One electron on the bare nuclei of C₂H₄F₃N (SMILES CNC(F)(F)F)

The 10 nuclei of C₂H₄F₃N are fixed by this idealized Z-matrix, in bohr and degrees:
C1
N2 C1 2.75
C3 N2 2.7 C1 110
F4 C3 2.55 N2 109 C1 180
F5 C3 2.55 N2 110 C1 60
F6 C3 2.55 N2 112 C1 −60
H7 C1 2.05 N2 112 C3 −60
H8 C1 2.05 N2 109 C3 180
H9 C1 2.05 N2 111 C3 65
H10 N2 1.9 C1 110 H7 55
One nonrelativistic electron in ℝ³ has H = −½Δ − Σ Zᵢ/rᵢ in atomic units. We enclose the deepest levels of this ion, C₂H₄F₃N⁴⁹⁺.

Bounds are rounded outwards (lower ones down, upper ones up). Percentages come from the printed numbers.

Near a nucleus Z, the other 9 attract by Φ + U₁ + U₂ + …, where the multipole Uₗ has the angular mean square (Mₗrˡ)²/(2l+1), so M₁ is the field. Its 1s level should be near e = −Z²/2 − Φ. Distances are shown rounded, but all sums use them unrounded.
F4: Φ = 6/6.70 + 7/4.27 + 6/2.55 + 9/4.16 + 9/4.14 + 1/7.35 + 1/8.19 + 1/7.37 + 1/4.60 ≈ 9.834, so e ≈ −50.334. The fields, 0.92 from C3, 0.53 from F6, 0.52 from F5, 0.38 from N2 and 5 more, combine to M₁ = 2.28; M₂ = 0.549 and M₃ = 0.154.
F5: Φ = 6/5.16 + 7/4.30 + 6/2.55 + 9/4.16 + 9/4.12 + 1/4.60 + 1/7.01 + 1/6.01 + 1/4.58 ≈ 10.233, so e ≈ −50.733. The fields, 0.92 from C3, 0.53 from F6, 0.52 from F4, 0.38 from N2 and 5 more, combine to M₁ = 2.26; M₂ = 0.519 and M₃ = 0.147.
F6: Φ = 6/5.22 + 7/4.35 + 6/2.55 + 9/4.14 + 9/4.12 + 1/5.95 + 1/7.09 + 1/4.73 + 1/5.90 ≈ 10.157, so e ≈ −50.657. The fields, 0.92 from C3, 0.53 from F5, 0.53 from F4, 0.37 from N2 and 5 more, combine to M₁ = 2.26; M₂ = 0.525 and M₃ = 0.149.

Cutting space into disjoint balls and their exterior, with Neumann conditions, lowers every level. For a nucleus alone in a ball of radius d, the slopes of hydrogen's regular s and p solutions at Zd give floors, in units of Z²: F (d = 1) has its first two levels above −0.501×81 and −0.149×81; N (d = 0.7) has no level under −0.508×49; C (d = 0.7) has no level under −0.522×36; H (d = 0.5) has no level under −3.056. In N2's ball the others attract by at most Σ Z/(distance − 0.7) ≈ 6/2.05 + 6/2 + 9/3.57 + 9/3.60 + 9/3.65 + 1/3.30 + 1/3.23 + 1/3.28 + 1/1.2, which rounds up to 15.2. The exterior's potential is harmonic, so it is lowest on some ball's surface. For each ball, here are that attraction, the floors under its first two levels, and the floor under the potential on its surface.
ball | others | first | second | surface
C1 | 13.1 | −31.9 | – | −21.7
N2 | 15.2 | −40.1 | – | −25.2
C3 | 20.7 | −39.5 | – | −29.3
F4 | 13.6 | −54.2 | −25.7 | −22.6
F5 | 14.1 | −54.7 | −26.2 | −23.1
F6 | 14.0 | −54.6 | −26.1 | −23.0
H10 (the worst H) | 15.5 | −18.6 | – | −17.5
So at most 3 levels lie under ρ = −40.1, set by N2's first level, and the ground energy is at least −54.7, against −1250 for the united atom. The balls tried give no ρ a full hartree above the 1s levels of C and N, so those aren't enclosed.

With that count, Temple's lower bound lies about σ²/(−40.1 − e) under the energy of a trial function with variance σ². A plain 1s has σ² ≈ M₁²/Z² + 9M₂²/2Z⁴ + 45M₃²/Z⁶. The factor 1 + Σ Uₗ(1/(lZ²) + r/((l+1)Z)), over l ≤ L, cancels those multipoles and gains about 9M₁²/4Z⁴ + 15M₂²/2Z⁶ + 525M₃²/8Z⁸.
F4: σ² ≈ 2.28²/81 + 0.549²/1458 + 0.154²/11810 ≈ 0.064, and with every remainder bounded it is at most 0.065, costing 0.065/10.2 = 0.0064. Polarizing gains 0.0018 + 4.3×10⁻⁶ + 3.6×10⁻⁸, and leaves σ² ≤ 0.00033, 2.7×10⁻⁵, 2.4×10⁻⁵ for L = 1, 2, 3.
F5: σ² ≈ 2.26²/81 + 0.519²/1458 + 0.147²/11810 ≈ 0.063, and with every remainder bounded it is at most 0.064, costing 0.064/10.6 = 0.0060. Polarizing gains 0.0018 + 3.8×10⁻⁶ + 3.3×10⁻⁸, and leaves σ² ≤ 0.00030, 2.6×10⁻⁵, 2.4×10⁻⁵ for L = 1, 2, 3.
F6: σ² ≈ 2.26²/81 + 0.525²/1458 + 0.149²/11810 ≈ 0.063, and with every remainder bounded it is at most 0.064, costing 0.064/10.6 = 0.0060. Polarizing gains 0.0018 + 3.9×10⁻⁶ + 3.4×10⁻⁸, and leaves σ² ≤ 0.00030, 2.6×10⁻⁵, 2.3×10⁻⁵ for L = 1, 2, 3.

Lehmann's method treats the 3 functions together: if (H−λ)(H−ρ) is negative on the span of m of them, m levels lie between λ and ρ. Terms between sites are bounded by Cauchy–Schwarz. This and Ritz's upper bounds take 0.3 s of interval arithmetic. The table has each level's enclosure without polarization, its widths before rounding as L grows, and the best enclosure.
level | near | L=0 | widths at L=1, 2, 3 | best | width/Φ
1 | F5 | [−50.7389, −50.7328] | 3×10⁻⁵, 2×10⁻⁶, 2×10⁻⁶ | [−50.734642, −50.734639] | 3×10⁻⁵%
2 | F6 | [−50.6635, −50.6574] | 3×10⁻⁵, 2×10⁻⁶, 2×10⁻⁶ | [−50.659219, −50.659216] | 3×10⁻⁵%
3 | F4 | [−50.3401, −50.3337] | 3×10⁻⁵, 2×10⁻⁶, 2×10⁻⁶ | [−50.335536, −50.335533] | 3×10⁻⁵%

The F levels spread over at least 0.399, from F5 up to F4. To more digits F4's e is in [−50.3337441, −50.3337440], so level 3 lies between 0.00178 and 0.00180 below it. The balls' −54.7 was 7.8% too low.